Choosing operators to bound an ionization energy: 4 electrons in 4 orbitals of chlorobenzene with its C7–H12 bond stretched to 1.55 Å

Chlorobenzene (C₆H₅Cl, SMILES Clc1ccccc1, with its heavy atoms numbered from the left), with its C7–H12 bond stretched from 1.08 to 1.55 Å. Bond lengths in Å: C2–C3 1.39; C2–C7 1.38. We keep 4 electrons in 4 localized RHF/6-31G orbitals, and freeze the other 54. Filled in the mean field: 1 = σ(C7–H12), 2 = π(C3–C2–C7). Empty: 3 = σ*(C7–H12), 4 = π*(C3–C2–C7).

Let a_p and b_p remove an up and a down electron from orbital p, and E_pq = a_p†a_q + b_p†b_q. Then H = Σ h_pq E_pq + ½ Σ (pq|rs) (E_pq E_rs − δ_qr E_ps) is defined by these rounded integrals, with h_pq = h_qp and (pq|rs) = (qp|rs) = (rs|pq). Any others are set to zero. That can drop small repulsion integrals, apart from their mean field, which we add to h. With that and the rounding, this H is only a model of the active space. Energies are in millihartree.
h11 = −1604, h22 = −1352, h33 = −1171, h44 = −994, h13 = −128, h24 = 40
(11|11) = 556, (11|22) = 261, (11|33) = 549, (11|44) = 274, (22|22) = 401, (22|33) = 267, (22|44) = 405, (33|33) = 582, (33|44) = 282, (44|44) = 427
(12|12) = 6, (13|13) = 164, (14|14) = 9, (23|23) = 5, (24|24) = 99, (34|34) = 8
(11|13) = 10, (11|24) = 17, (22|13) = 61, (22|24) = −68, (33|24) = 20, (44|13) = 69, (44|24) = −66
(12|14) = 7, (12|23) = 5, (12|34) = 6, (13|24) = 13, (14|23) = 6, (14|34) = 8, (23|34) = 6

Let E₁ be the lowest energy of this finite-basis H for 4 electrons with total spin 0 (sector 1), and E₂ that for 3 electrons with total spin 1/2 (sector 2), in the same orbitals. To bound E₂ − E₁ we need both energies from both sides. ⟨H⟩ is linear in the moments γ_pq = ⟨E_pq⟩ and Γ(pq|rs) = ⟨E_pq E_rs⟩ − δ_qr γ_ps, the spin-free one- and two-electron reduced density matrices (RDMs). As H is real, we can take the state to be real, with γ_pq = γ_qp and Γ(pq|rs) = Γ(rs|pq) = Γ(qp|sr). Minimizing ⟨H⟩ over all values of the moments that meet a chosen set of necessary conditions is a semidefinite program, and gives a lower bound (the variational 2-RDM method, or bootstrap).

Our operators are the excitations E_pq, the triplet excitations M_pq = √6 b_p†a_q, the singlet pairs S_pq = b_q a_p + b_p a_q, the triplet pairs T_pq = √6 a_q a_p, the hole pairs S† and T†, and c_p = √2 a_p and c†. The square roots only clear fractions. Averaging a state over all directions of its spin leaves γ and Γ unchanged, so we always do so, for trial states too. Then γ and Γ determine the averages of our operators' products. Normal ordering gives
⟨E_pq†E_rs⟩ = δ_pr γ_qs + Γ(qp|rs)
⟨M_pq†M_rs⟩ = 3δ_pr γ_qs − Γ(qp|rs) − 2Γ(qs|rp)
⟨S_pq†S_rs⟩ = Γ(pr|qs) + Γ(ps|qr)
For holes, add 2δ_pq w_rs + 2δ_rs w_pq − δ_ps w_rq − δ_rq w_ps to each Γ(pq|rs), where w = δ − γ.

The N-representability conditions that we impose are:
- Sum rules, two for the number of electrons and one for the total spin: in sector 1, Σ γ_pp = 4, Σ_r Γ(pq|rr) = 3γ_pq and Σ_r Γ(pr|rq) = 0, and in sector 2, Σ γ_pp = 3, Σ_r Γ(pq|rr) = 2γ_pq and Σ Γ(pq|qp) = 0.
- Box bounds: 0 ≤ γ_pp ≤ 2, 0 ≤ Γ(pp|qq) ≤ 4, and any other γ is within ±1 and Γ within ±2.
- ⟨A†A⟩ ≥ 0 for each single operator A above.
- The square O†O has ⟨O†O⟩ ≥ 0 for every real combination O of the operators in a chosen basis, so that their moment matrix ⟨A†B⟩ is positive semidefinite. It has a block for each type of operator, and the constant 1 counts as type E. Complete blocks give the P (S, T), Q (S†, T†) and G (E, M) conditions.

This H is small enough to diagonalize, so we do that first. To make a trial state for each sector, we take the main kets of its exact lowest state, and optimize and round their amplitudes. Each trial state, which we don't normalize, gives an upper bound. In its kets, pq creates the singlet pair a_p†b_q† + a_q†b_p†, pp creates a_p†b_p†, and a lone p creates a_p†.
ψ₁ = 100|11 22⟩ − 17|22 33⟩ − 12|11 44⟩ + 2|33 44⟩ + |12 34⟩
Its energy is U₁ ≈ −3964.083, and its correlation energy, counted from its first ket, is 41. The orbitals hold 1.94, 1.97, 0.06 and 0.03 electrons.

ψ₂ = 200|11 2⟩ − 35|11 4⟩ − 32|33 2⟩ + 15|13 2⟩ + 5|33 4⟩ − 4|13 4⟩ − 3|12 3⟩ + 2|22 4⟩ − 2|44 2⟩
Its energy is U₂ ≈ −3536.428, and its correlation energy, counted from the determinant of its most occupied natural orbitals, is 27. The orbitals hold 1.94, 0.97, 0.06 and 0.03 electrons. We also solve each sector with complete blocks beforehand, and use those bounds and the exact energies to decide when to stop.

Each sector's gap is its U minus its lower bound, a gain is a rise of that bound, and the window on E₂ − E₁ is the sum of the two gaps. We use one basis for both sectors. We start with the operators that come nearest to annihilating ψ₁:
Block E: all but the constant, E11, E22, E31, E32, E41 and E42
Block M: all but M12, M13, M31, M32, M41, M42 and M43
Block S: all but S11, S12 and S22
Block S†: all but S33†, S34† and S44†
Block T: all but T12 and T23
Block T†: all but T14† and T34†
Block c: c3, c4
Block c†: c1†, c2†
The bounds are then −4557 and −4175.

At each step we look for single operators or groups of up to three that would rule out either sector's minimizer, and shortlist them by cheap estimates that use the trial states. We try each candidate by solving both sectors again, and keep the one that narrows the window most per operator. Those that we show or work through are picked afterwards: the winner, the best for each sector alone, and a sample that favours the better ones. We give each with the lowest eigenvalue that its block would have at each sector's minimizer. It can gain only where that is negative. Choices are made before rounding, and ties or very near ties are broken arbitrarily. Gains, losses and computed bounds follow from the rounded gaps, so a very small gain or loss shows as zero. Moments, matrix entries, weights and other diagnostics are each rounded from unrounded values, so they can disagree in the last digits, or show as zero when small. Numbers are computed in floating point unless they are called proved. Proved bounds are rounded outwards, and their differences come from the printed numbers. By the minimizer we mean the optimal moments, taken near their analytic centre if they aren't unique.

The dual solution is a certificate: it writes ⟨H⟩ as the bound plus nonnegative terms, such as weighted squares. A term's slack is its value in ψ, so the slacks add up to the gap and show where the bound, or ψ, falls short. In a tight certificate, an operator's square can therefore have a large weight only if the operator nearly annihilates ψ. A certificate's split into squares isn't unique, so squares that we quote in different places can come from different splits.

Step 1. The gaps are 593 and 639. We try 21 candidates, and show 10.
The minimizer in sector 2 has Γ(13|13) = −2 (−0.31 in ψ₂; coefficient 164 in ⟨H⟩, counting every term with this moment), γ11 = 1.88, γ33 = 0.11 and Γ(13|31) = −0.08. For O = E13 + 0.7 E31,
⟨O†O⟩ = [γ33 + Γ(13|31)] + 0.49[γ11 + Γ(13|31)] + 1.4Γ(13|13) = 0.03 + 0.88 − 2.80 = −1.89, against 0.60 in ψ₂.
add | eigenvalue in sector 1 | in sector 2 | gain in sector 1 | in sector 2
E22, E31, E42 | −4.7 | −3.6 | 505 | 538
E31 | −2.2 | −2.1 | 336 | 328
E41 | −2.3 | −2.1 | 46 | 46
E42 | −2.2 | −2.4 | 228 | 220
M32 | −6.5 | −7.2 | 85 | 80
M41 | −6.5 | −6.1 | 93 | 87
S11 | −4.3 | −4.3 | 318 | 341
S22 | −4.3 | −5.7 | 198 | 212
S33† | −4.3 | −4.2 | 311 | 292
S34† | −3.4 | −3.2 | 52 | 53
We keep E31, which moves an electron from σ(C7–H12) to σ*(C7–H12). To see why E13 and E31 go together, note that E13|22 33⟩ = E31|11 22⟩. These kets have amplitudes −17 and 100 in ψ₁, so they cancel in E13 + 0.17 E31. Its square averages to 0.00020 in ψ₁, against 0.056 for E13 alone. The new certificate in sector 1 has E31 in the square of E13 + 0.28 E31 + 0.16 E24 + …, with weight 290, and its cross terms with E31 supply all of the coefficient 164 of Γ(13|13) in ⟨H⟩.

Step 2. The gaps are 257.3 and 311. We try 19 candidates, and show 6.
Sector 1. Terms with most slack, taking at most one from each block: 99(2 + Γ(24|24)) has 175.
The minimizer in sector 2 has Γ(14|14) = −2 (−0.02 in ψ₂; coefficient 9 in ⟨H⟩), γ11 = 1.81, γ44 = 0.06, Γ(11|11) = 1.64 and Γ(44|44) = 0. For O = S11† + 0.6 S44†,
⟨O†O⟩ = [4 − 4γ11 + 2Γ(11|11)] + 0.36[4 − 4γ44 + 2Γ(44|44)] + 2.4Γ(14|14) = 0.04 + 1.35 − 4.80 = −3.41, against 1.5 in ψ₂.
add | eigenvalue 1 | eigenvalue 2 | gain 1 | gain 2
E41 | −2.2 | −2.1 | 40.7 | 46
M31 | −2.2 | −3.2 | 21.8 | 37
M42 | −4.9 | −4.6 | 158.1 | 176
S22 | −4.3 | −5.6 | 183.2 | 217
S34† | −1.6 | −1.7 | 25.2 | 33
S44† | −4.3 | −4.0 | 190.1 | 184
We keep S22, which takes a singlet pair from π(C3–C2–C7). The new certificate in sector 2 has S22 in the square of S44 + 0.84 S22 − 0.47 S24 + 0.11 S13 + …, with weight 29, and its cross terms with S22 supply all of the coefficient 99 of Γ(24|24) in ⟨H⟩.

Step 3. The gaps are 74.1 and 94.4. We try 17 candidates, and show 5.
Sector 2. Slack in each block or other part of the certificate, leaving out any that rounds to zero: box bounds 42, E 45, M 2, S 2, S† 3.
Sector 2. Terms with most slack: the square of E13 − 0.66 E33 + 0.51 E31 + 0.16 E24 + … with weight 161 has 43; 12(2 + Γ(14|23)) has 24; 9.0(2 + Γ(14|14)) has 18.
The minimizer in sector 2 has Γ(14|14) = −2 (−0.02 in ψ₂; coefficient 9 in ⟨H⟩), γ11 = 1.84, γ44 = 0.05, Γ(11|44) = 0.09 and Γ(14|41) = −0.04. For O = M14 − 0.6 M41,
⟨O†O⟩ = [3γ44 − 2Γ(11|44) − Γ(14|41)] + 0.36[3γ11 − 2Γ(11|44) − Γ(14|41)] + 3.6Γ(14|14) = 0.01 + 1.94 − 7.20 = −5.25, against 2.0 in ψ₂.
add | eigenvalue 1 | eigenvalue 2 | gain 1 | gain 2
E32 | −1.3 | −1.7 | 22.0 | 30.1
M32 | −1.2 | −1.5 | 22.3 | 24.0
M41 | −4.4 | −4.3 | 41.3 | 33.7
M43 | −0.10 | −0.0061 | 2.5 | 0.0
S11 | −2.7 | −3.0 | 29.5 | 53.1
We keep S11, which takes a singlet pair from σ(C7–H12). Note that S33|33 2⟩ = S11|11 2⟩. These kets have amplitudes −32 and 200 in ψ₂, so they cancel in S33 + 0.16 S11. Its square averages to less than 0.0001 in ψ₂, against 0.10 for S33 alone. The new certificate in sector 2 has S11 in the square of S33 − 0.74 S13 + 0.28 S11 + 0.06 S44 + …, with weight 135, and its cross terms with S11 supply 153 of the coefficient 164 of Γ(13|13) in ⟨H⟩.

Step 4. The gaps are 44.6 and 41.3. We try 16 candidates, and show 6.
Sector 2. Slack by part: box bounds 24.2, single operators 0.4, E 5.6, M 2.5, S 2.3, S† 6.2, T 0.1.
The minimizer in sector 2 has Γ(14|23) = −2 (0.02 in ψ₂; coefficient 12 in ⟨H⟩), γ22 = 0.96, γ44 = 0.05, Γ(11|44) = 0.08, Γ(13|24) = −0.29, Γ(14|41) = −0.04, Γ(22|33) = 0.03 and Γ(23|32) = −0.03. For O = M14 − 0.6 M32,
⟨O†O⟩ = [3γ44 − 2Γ(11|44) − Γ(14|41)] + 0.36[3γ22 − 2Γ(22|33) − Γ(23|32)] + 1.2[2Γ(13|24) + Γ(14|23)] = 0.03 + 1.03 − 3.10 = −2.04, against 1.0 in ψ₂.
add | eigenvalue 1 | eigenvalue 2 | gain 1 | gain 2
M31 | −2.2 | −2.4 | 21.0 | 31.8
M32 | −1.2 | −1.6 | 28.0 | 28.9
S12 | −1.6 | −1.9 | 28.1 | 27.7
S33† | −0.16 | −0.19 | 12.6 | 9.1
S34† | −1.6 | −1.5 | 22.5 | 24.4
T12 | −0.41 | −0.86 | 12.5 | 18.3
We keep M32, which moves an electron from π(C3–C2–C7) to σ*(C7–H12) and flips its spin. Note that M34|11 4⟩ = M32|11 2⟩. These kets have amplitudes −35 and 200 in ψ₂, so they cancel in M34 + 0.17 M32. Its square averages to 0.0011 in ψ₂, against 0.088 for M34 alone. The new certificate in sector 2 has M32 in the square of M34 − 0.48 M14 + 0.2 M32 + 0.1 M23 + …, with weight 63, and its cross terms with M32 supply all of the coefficient 12 of Γ(14|23) in ⟨H⟩.

Step 5. The gaps are 16.59 and 12.43. We try 20 candidates, and show 7.
Sector 1. The off-diagonal moments that lower the minimizer's energy most, relative to ψ₁, are Γ(24|24) = −0.38 (−0.24 in ψ₁; coefficient 99 in ⟨H⟩), Γ(14|23) = −1.15 (−0.02 in ψ₁; coefficient 12 in ⟨H⟩), Γ(13|22) = −0.11 (0.00 in ψ₁; coefficient 122 in ⟨H⟩) and Γ(13|13) = −0.39 (−0.33 in ψ₁; coefficient 164 in ⟨H⟩).
The minimizer in sector 1 has Γ(22|22) = 1.859 (1.97 in ψ₁), Γ(24|24) = −0.38 (−0.24 in ψ₁; coefficient 99 in ⟨H⟩), γ22 = 1.917, γ44 = 0.08 and Γ(44|44) = 0.08. For O = S22† + 0.2 S44†,
⟨O†O⟩ = [4 − 4γ22 + 2Γ(22|22)] + 0.04[4 − 4γ44 + 2Γ(44|44)] + 0.8Γ(24|24) = 0.050 + 0.154 − 0.304 = −0.100, against 0.025 in ψ₁.
add | eigenvalue 1 | eigenvalue 2 | gain 1 | gain 2
E11 | −0.0060 | −0.075 | 0.13 | 6.42
E22 | −0.0071 | −0.10 | 0.17 | 7.09
E41 | −0.53 | −0.14 | 0.47 | 0.29
M13 | −0.0052 | −0.11 | 0.17 | 7.76
M13, M31, M42 | −1.2 | −0.48 | 2.45 | 10.96
S33† | −0.12 | −0.20 | 5.25 | 9.09
S44† | −0.13 | −0.010 | 5.66 | 0.34
We keep S33†, which puts a singlet pair into σ*(C7–H12). Note that S11†|33 2⟩ = S33†|11 2⟩. These kets have amplitudes −32 and 200 in ψ₂, so they cancel in S11† + 0.16 S33†. Its square averages to 0.0008 in ψ₂, against 0.10 for S11† alone. The new certificate in sector 2 has S33† in the square of S11† + 0.18 S33† + 0.05 S13† + 0.03 S24†, with weight 93, and its cross terms with S33† supply 65 of the coefficient 164 of Γ(13|13) in ⟨H⟩.

Step 6. The gaps are 11.34 and 3.34. We try 18 candidates, and show 9.
Sector 1. Terms with most slack: the square of M14 − 0.19 M34 − 0.17 M32 − 0.07 M21 + … with weight 35 has 5.4; the square of S44 + 0.17 S22 − 0.08 S24 + 0.08 S33 + … with weight 145 has 1.5.
Sector 1. Off the diagonal, the energy is lowered most by Γ(14|23) = −0.89 (−0.02 in ψ₁; coefficient 12 in ⟨H⟩), Γ(24|24) = −0.33 (−0.24 in ψ₁; coefficient 99 in ⟨H⟩) and γ24 = −0.04 (0.00 in ψ₁; coefficient 80 in ⟨H⟩).
The minimizer in sector 1 has Γ(14|23) = −0.89 (−0.02 in ψ₁; coefficient 12 in ⟨H⟩), γ22 = 1.94, γ33 = 0.07, Γ(11|33) = 0.00, Γ(13|24) = −0.04, Γ(13|31) = 0, Γ(22|44) = 0.00 and Γ(24|42) = 0.00. For O = M13 − 0.3 M42,
⟨O†O⟩ = [3γ33 − 2Γ(11|33) − Γ(13|31)] + 0.09[3γ22 − 2Γ(22|44) − Γ(24|42)] + 0.6[Γ(13|24) + 2Γ(14|23)] = 0.21 + 0.52 − 1.09 = −0.36, against 0.67 in ψ₁.
add | eigenvalue 1 | eigenvalue 2 | gain 1 | gain 2
1 | −0.00018 | −0.018 | 0.01 | 0.79
E11 | −0.00030 | −0.019 | 0.01 | 0.83
E32 | −0.30 | −0.19 | 2.05 | 1.45
E42 | −0.024 | −0.026 | 0.25 | 0.14
M13, M31, M42 | −1.0 | −0.26 | 6.48 | 2.65
M13, M42 | −0.49 | −0.17 | 4.84 | 2.32
S12 | −0.33 | −0.11 | 5.04 | 1.08
S44† | −0.044 | −0.016 | 1.54 | 0.58
T23 | 0 | −0.0093 | 0.00 | 0.17
We keep S12, which takes a singlet pair from σ(C7–H12) and π(C3–C2–C7). The new certificate in sector 1 has S12 in the square of S34 + 0.28 S14 + 0.14 S12 + 0.08 S23, with weight 44, and its cross terms with S12 supply all of the coefficient 12 of Γ(14|23) in ⟨H⟩.

Step 7. The gaps are 6.30 and 2.261. We try 20 candidates, and show 8.
Sector 2. Slack by part: single operators 0.02, E 0.13, M 0.42, S 1.00, S† 0.48, T 0.21.
The minimizer in sector 1 has Γ(13|24) = −0.30 (−0.02 in ψ₁; coefficient 26 in ⟨H⟩) and Γ(24|24) = −0.30 (−0.24 in ψ₁; coefficient 99 in ⟨H⟩). For A = M24, B = M13, C = M31 and D = M42,
⟨A†A⟩ = 3γ44 − 2Γ(22|44) − Γ(24|42) = 0.145
⟨A†B⟩ = −2Γ(12|43) − Γ(13|42) = −0.005, ⟨B†B⟩ = 3γ33 − 2Γ(11|33) − Γ(13|31) = 0.19
⟨A†C⟩ = −Γ(13|24) − 2Γ(14|23) = 0.18, ⟨B†C⟩ = −3Γ(13|13) = 0.99, ⟨C†C⟩ = 3γ11 − 2Γ(11|33) − Γ(13|31) = 5.81
⟨A†D⟩ = −3Γ(24|24) = 0.91, ⟨B†D⟩ = −Γ(13|24) − 2Γ(14|23) = 0.18, ⟨C†D⟩ = −2Γ(12|43) − Γ(13|42) = −0.01, ⟨D†D⟩ = 3γ22 − 2Γ(22|44) − Γ(24|42) = 5.84
So O = A + 0.9B − 0.2C − 0.2D has ⟨O†O⟩ = −0.10, against 0.039 in ψ₁.
add | eigenvalue 1 | eigenvalue 2 | gain 1 | gain 2
E11 | −0.0028 | −0.013 | 0.07 | 0.585
E22 | −0.0013 | −0.0093 | 0.04 | 0.449
E42 | −0.082 | −0.0047 | 2.22 | 0.056
M13 | −0.0020 | −0.038 | 0.07 | 1.019
M13, M31, M42 | −0.072 | −0.052 | 1.61 | 1.617
M41 | 0 | −0.014 | 0.00 | 0.186
S44† | −0.049 | −0.015 | 1.55 | 0.509
T12, T23 | −0.012 | −0.040 | 0.12 | 1.029
We keep E42, which moves an electron from π(C3–C2–C7) to π*(C3–C2–C7). Note that E24|11 44⟩ = E42|11 22⟩. These kets have amplitudes −12 and 100 in ψ₁, so they cancel in E24 + 0.12 E42. Its square averages to 0.00019 in ψ₁, against 0.029 for E24 alone. The new certificate in sector 1 has E42 in the square of E24 + 0.4 E13 + 0.16 E42 + 0.11 E31 + …, with weight 40, and its cross terms with E42 supply 5.1 of the coefficient 26 of Γ(13|24) in ⟨H⟩.

Step 8. The gaps are 4.08 and 2.205. We try 20 candidates, and show 9.
Sector 1. Terms with most slack: the square of S34 + 0.32 S14 + 0.14 S12 + 0.13 S23 with weight 41 has 1.4; the square of E34 − 0.68 E21 − 0.47 E43 + 0.34 E12 + … with weight 14 has 0.6.
The minimizer in sector 1 has γ24 = −0.05 (0.00 in ψ₁; coefficient 80 in ⟨H⟩). For A = S22†, B = S24† and C = S44†,
⟨A†A⟩ = 4 − 4γ22 + 2Γ(22|22) = 0.066
⟨A†B⟩ = −2γ24 + 2Γ(22|24) = 0.015, ⟨B†B⟩ = 2 − γ22 − γ44 + Γ(22|44) + Γ(24|42) = 0.00
⟨A†C⟩ = 2Γ(24|24) = −0.56, ⟨B†C⟩ = −2γ24 + 2Γ(24|44) = 0.12, ⟨C†C⟩ = 4 − 4γ44 + 2Γ(44|44) = 3.91
So O = A − 0.8B + 0.2C has ⟨O†O⟩ = −0.064, against 0.025 in ψ₁.
add | eigenvalue 1 | eigenvalue 2 | gain 1 | gain 2
E11, E22 | −0.025 | −0.016 | 1.39 | 0.754
E22 | −0.0028 | −0.015 | 0.09 | 0.557
E32 | −0.00062 | −0.029 | 0.01 | 0.510
M13 | −0.00089 | −0.037 | 0.04 | 0.964
M31 | −0.0025 | −0.015 | 0.13 | 0.237
M41 | 0 | −0.014 | 0.00 | 0.174
S44† | −0.042 | −0.014 | 1.41 | 0.497
T12 | 0 | −0.018 | 0.00 | 0.523
T23 | 0 | −0.015 | 0.00 | 0.247
We keep S44†, which puts a singlet pair into π*(C3–C2–C7). The new certificate in sector 1 has S44† in the square of S22† − 0.82 S24† + 0.15 S11† + 0.13 S44† + …, with weight 47, and its cross terms with S44† supply 25 of the coefficient 99 of Γ(24|24) in ⟨H⟩.

Step 9. The gaps are 2.674 and 1.708. We try 19 candidates, and show 10.
Sector 1. Terms with most slack: the square of S34 + 0.14 S12 + 0.04 S14 + … with weight 44 has 1.2; the square of E34 − 0.92 E21 − 0.22 E43 + 0.2 E12 + … with weight 18 has 0.8.
Sector 2. Terms with most slack: the square of S34 + 0.52 S23 + 0.17 S14 + 0.09 S12 with weight 70 has 0.55; the square of S12† + 0.19 S23† − 0.09 S14† with weight 8.5 has 0.31.
The minimizer in sector 1 has Γ(14|23) = −0.24 (−0.02 in ψ₁; coefficient 12 in ⟨H⟩). For A = M24, B = M31 and C = M42,
⟨A†A⟩ = 3γ44 − 2Γ(22|44) − Γ(24|42) = 0.109
⟨A†B⟩ = −Γ(13|24) − 2Γ(14|23) = 0.51, ⟨B†B⟩ = 3γ11 − 2Γ(11|33) − Γ(13|31) = 5.82
⟨A†C⟩ = −3Γ(24|24) = 0.80, ⟨B†C⟩ = −2Γ(12|43) − Γ(13|42) = 0.00, ⟨C†C⟩ = 3γ22 − 2Γ(22|44) − Γ(24|42) = 5.89
So O = A − 0.1B − 0.1C has ⟨O†O⟩ = −0.036, against 0.050 in ψ₁.
add | eigenvalue 1 | eigenvalue 2 | gain 1 | gain 2
1 | −0.00021 | −0.013 | 0.014 | 0.447
M12 | −0.00019 | −0.0087 | 0.001 | 0.126
M13 | −0.000060 | −0.037 | 0.001 | 0.795
M13, M31 | −0.061 | −0.047 | 0.635 | 0.948
M13, M31, M42 | −0.19 | −0.050 | 1.450 | 1.174
M13, M42 | −0.031 | −0.039 | 0.418 | 0.834
M31, M42 | −0.042 | −0.016 | 1.448 | 0.392
M41 | 0 | −0.0021 | 0.000 | 0.008
S34† | 0 | −0.000060 | 0.000 | 0.000
T23 | 0 | −0.014 | 0.000 | 0.259
We keep M31 and M42.

Step 10. The gaps are 1.226 and 1.316. We try 16 candidates, and show 5.
The minimizer in sector 2 has Γ(12|23) = −0.20 (−0.09 in ψ₂; coefficient 10 in ⟨H⟩). For A = M13, B = M31 and C = M22,
⟨A†A⟩ = 3γ33 − 2Γ(11|33) − Γ(13|31) = 0.156
⟨A†B⟩ = −3Γ(13|13) = 0.946, ⟨B†B⟩ = 3γ11 − 2Γ(11|33) − Γ(13|31) = 5.76
⟨A†C⟩ = −2Γ(12|23) − Γ(13|22) = 0.29, ⟨B†C⟩ = −2Γ(12|23) − Γ(13|22) = 0.29, ⟨C†C⟩ = 3γ22 − 3Γ(22|22) = 2.92
So O = A − 0.16B − 0.1C has ⟨O†O⟩ = −0.019, against 0.022 in ψ₂.
add | eigenvalue 1 | eigenvalue 2 | gain 1 | gain 2
1, E22 | −0.00067 | −0.0080 | 0.313 | 0.248
E11 | −0.000092 | −0.0082 | 0.005 | 0.207
E11, E22 | −0.0039 | −0.0082 | 0.313 | 0.248
E22 | −0.000093 | −0.0079 | 0.005 | 0.202
M13 | −0.0036 | −0.038 | 0.002 | 0.782
We keep M13, which moves an electron from σ*(C7–H12) to σ(C7–H12) and flips its spin. Since M13 takes an electron from the nearly empty σ*(C7–H12), it nearly annihilates ψ₂, and its square averages to only 0.15 there. The new certificate in sector 2 has M13 in the square of M13 − 0.43 M44 − 0.24 M24 − 0.14 M31 + …, with weight 49, and its cross terms with M13 supply 40 of the coefficient 164 of Γ(13|13) in ⟨H⟩.

With 11 operators added, the gaps are 1.224 and 0.534. We stop here, because little is left to gain in this way. Complete blocks would leave 0.890 and 0.318. This is what each of the earlier choices is now worth:
operators | loss in sector 1 if removed | in sector 2
E31 | 4.68 | 0.798
S22 | 0.349 | 13.24
S11 | 1.325 | 8.81
M32 | 0.000 | 0.346
S33† | 0.924 | 0.644
S12 | 0.063 | 0.041
E42 | 3.12 | 0.002
S44† | 0.585 | 0.110
M31, M42 | 1.449 | 0.379

The sum-of-squares certificate for the conditions that we chose, rounded to rational numbers and verified in exact arithmetic, proves E₁ ≥ −3965.308. These are some of its main squares:
weight | operator | slack
100 | E13 + 0.18 E31 + 0.12 E24 + 0.05 E44 + … | 0.12
98 | S33 − 0.3 S13 + 0.17 S11 + 0.04 S44 + … | 0.01
81 | S11† + 0.17 S33† + 0.07 S22† + … | 0.04
70 | M24 − 0.13 M42 − 0.03 M31 + … | 0.22
Since E13 puts an electron into the nearly full σ(C7–H12), it nearly annihilates ψ₁, and its square averages to only 0.056 there.

The sum-of-squares certificate for the conditions that we chose, rounded to rational numbers and verified in exact arithmetic, proves E₂ ≥ −3536.962. These are some of its main squares:
weight | operator | slack
272 | S13 − 0.18 S33 − 0.11 S11 + … | 0.03
77 | S33 + 0.16 S11 + 0.07 S22 + 0.04 S44 | 0.004
64 | S11† + 0.17 S33† + 0.12 S13† + … | 0.02
49 | M13 − 0.43 M44 − 0.24 M24 − 0.24 M33 + … | 0.07

With the trial states, we have proved −3965.308 ≤ E₁ ≤ −3964.083 and −3536.962 ≤ E₂ ≤ −3536.427, and so 427.121 ≤ E₂ − E₁ ≤ 428.881. In particular, sector 1 is the lower. This holds for this rounded H, and is not a bound for the real molecule. Our earlier diagonalization gave E₂ − E₁ ≈ 427.689.